Weighted clusters for the spin-1 Heisenberg model on a partly bond-decorated ruby lattice, J = (1, 1)

Spins 1 sit on the infinite ruby lattice with an extra site on each bond of one kind. Its 2D cell has twelve sites (A1 to A6, B1 to B6), and B2(1,0) is B2 shifted by (1,0) cells. Each cell's 18 bonds form two symmetry classes:
class 1, J₁ = 1: A1–A3, A1–A5, A2–A4, A2–A6, A3–A5, A4–A6 (original bonds, making triangles)
class 2, J₂ = 1: A1–B1, A1–B4, A2–B1, A2–B2, A3–B2(1,0), A3–B6, A4–B3, A4–B4(0,−1), A5–B3(1,0), A5–B5, A6–B5, A6–B6(0,−1) (making dodecagons)
H = Σ J Sᵢ·Sⱼ counts each bond once, with ħ = 1. Bound the ground-state energy per site, e.

Bounds are rounded outwards (lower ones down, upper ones up), and a tiny safety margin can shift even round values. Unless stated otherwise, gaps and percentages come from the printed numbers.

Let c₁, c₂ be the means of ⟨S·S⟩ over each class. Then e = 0.5 c₁ + c₂. Adding angular momenta shows c₁ + 2c₂ ≥ −4 on a three-arm star (A1, A3, B1, B4). Multiplying by 0.5 gives e ≥ −2.0000.

Any state bounds e from above. These repeat a unit along the given cell vectors, perhaps with commuting or disjoint gates on top, so that interval arithmetic can evaluate them on the infinite lattice.
optimized unit | repeated by | e ≤
24 unentangled spins | (1,0) (1,−2) | −1.1862
24 spins with 36 commuting gates exp(−iθSᶻSᶻ), one a bond, in local axes | (1,0) (1,−2) | −1.4600
two 10-site, one 3-site and one 1-site cluster | (1,0) (1,−2) | −1.4167
two 10-site, one 3-site and one 1-site cluster joined by six 3-site and two 2-site gates | (1,0) (1,−2) | −1.5289

For Anderson's cluster bound, spread one cell's total couplings, 6 for c₁ and 12 for c₂, over the matching terms in a cluster, to make an operator W. Averaged over its symmetry copies, ⟨W⟩ = 12e in the ground state, so e ≥ λ/12 for its lowest eigenvalue λ. The weights can be tuned, and other terms added with weights that cancel over equivalent places, since neither changes that average. These are six of 46 clusters tried with tuned weights, each the best trade-off of bound and simplicity in its size range, except V, picked as a weaker contrast:
I, a class-2 bond with two of its four neighbours: A1, B1, A5, B4
II, A1 with its four neighbours: A1, A3, A5, B1, B4
III, a class-2 bond with its four neighbours and one further site: A1, B1, A5, A3, B4, A2, B2
IV, a class-2 bond with its four neighbours and two further sites: A1, B1, A5, A3, B4, A2, B5, B3(1,0)
V, a hexagon with two of its six neighbours: A1, A5, B5, A6, A2, B1, A3, A4
VI, B1 with its two neighbours and seven further sites: B1, A1, A2, A5, A6, B5, A3, A4, B2, B4

The table has certified lower bounds on e, with the number of free weights in brackets. The gap is from a row's best bound to the best trial state's energy, relative to that energy's magnitude, 1.5289.
cluster | sites | bonds by class | equal weights | tuned weights | added pair terms | added four-site terms | gap | seconds
I | 4 | 1+2 | −2.0001 | −2.0001 (1) | −2.0001 (2) | none free | 31% | 0.1
II | 5 | 3+2 | −1.8334 | −1.7415 (1) | −1.7269 (2) | none free | 13% | 0.2
III | 7 | 3+4 | −1.7909 | −1.7100 (5) | −1.6814 (18) | −1.6812 (30) | 10% | 0.8
IV | 8 | 3+5 | −1.7562 | −1.7007 (6) | −1.6952 (30) | −1.6941 (85) | 11% | 9
V | 8 | 6+4 | −1.8188 | −1.8071 (1) | −1.8062 (2) | none free | 18% | 0.4
VI | 10 | 6+6 | −1.7434 | −1.6794 (4) | −1.6512 (20) | not run | 8.0% | 24
On VI, tuned weights close 30% of the gap from −1.7434 and added pair terms 13%. The 7 sites of III beat the 8 of V by 0.125.

Number the sites of VI from 1 to 10. Each row's terms share its weight evenly.
for | terms | equal weight | mean in a ground state of that W | tuned weight
c₁ | 2–4, 3–5 | 2 | −0.022 | 2.4
c₁ | 2–7, 3–8 | 2 | −0.510 | 2.23
c₁ | 4–7, 5–8 | 2 | −1.312 | 1.37
c₂ | 1–2, 1–3 | 4 | −1.301 | 6.92
c₂ | 2–10, 3–9 | 4 | −1.557 | 4.15
c₂ | 4–6, 5–6 | 4 | −1.451 | 0.93
Equal weights let c₁ be −1.312 on 4–7 but −0.022 on the equivalent 2–4. Tuning gives these two terms the weights 0.69 and 1.2, and both means become −0.599 in a mixture of the tuned W's lowest states. For total Sᶻ = 0, 1, 2, 3, 4, W's lowest levels are −20.1560, −20.1560, −20.1560, −20.1523, −19.8752, and no other sector goes below the least of them. With these rounded weights, interval Cholesky factorization proves W ≥ −20.1561, so e ≥ −1.6797. The table's −1.6794 comes from a separate certificate, with the weights tuned to seven decimals.

That optimum still tells apart operators that the lattice makes equivalent. Added terms equalize the sets (a), (b) and (c) in turn, each the best of up to four tried, using six of the 16 further free weights.
set | added terms | mean just before its turn | weight
(a) | (S·S)² on 2–4, 3–5 | 1.623 | 0.27
(a) | (S·S)² on 2–7, 3–8 | 1.605 | 0.05
(a) | (S·S)² on 4–7, 5–8 | 1.284 | −0.32
(b) | S·S on 1–7, 1–8 | 0.458 | −0.69
(b) | S·S on 4–10, 5–9 | 0.525 | 1.34
(b) | S·S on 6–7, 6–8 | 0.339 | −0.65
(c) | S·S on 1–4, 1–5 | 0.439 | −0.54
(c) | S·S on 2–6, 3–6 | 0.368 | −0.78
(c) | S·S on 7–10, 8–9 | 0.594 | 1.32
The six earlier weights are now 2.6, 2.85, 0.55, 7.31, 4.33, 0.36. With this rounding, W ≥ −19.8517, so e ≥ −1.6544, a gain of 0.0253. With unrounded weights, the three steps bring 30.4%, 5.3% and 64.3% of the gain. The table's −1.6512 comes from a separate certificate, with all 20 free weights tuned to seven decimals.

The best lower bound is the table's entry for VI with added pair terms, whose certificate isn't printed. So −1.6512 ≤ e ≤ −1.5289, which is 0.3427 to 0.4650 below the unentangled state's −1.1862. Diagonalizing 12 sites with periods (1,0) (0,1) gives an uncertified −1.5151, which the upper bound rules out for the infinite lattice.
uncertified mean | optimum of cluster VI | best trial state | difference × coefficient in e
c₁ | −0.5756 | −0.5060 | 0.0348
c₂ | −1.3634 | −1.2760 | 0.0874
The last column adds up to 0.1222, which differs from cluster VI's gap of 0.1223 owing to rounding.

Retuning cluster IV, without added terms, at other values of J₂ gives these bounds, beside its uncertified means:
J₂ | e ≥ | c₁ | c₂
0.25 | −0.6855 | −0.79 | −1.17
0.5 | −1.0032 | −0.67 | −1.34
0.75 | −1.3470 | −0.59 | −1.40
1.25 | −2.0596 | −0.51 | −1.44
1.5 | −2.4215 | −0.49 | −1.45
2 | −3.1511 | −0.44 | −1.46
Used as a trial state at another J₂, the original ground state has energy e + (c₂)(J₂ − 1), which can't be below that row's bound. Since e ≤ −1.5289, J₂ = 2 gives c₂ ≥ (−3.1511 + 1.5289)/1 ≥ −1.623 and J₂ = 0.25 gives c₂ ≤ (−0.6855 + 1.5289)/(−0.75) ≤ −1.124.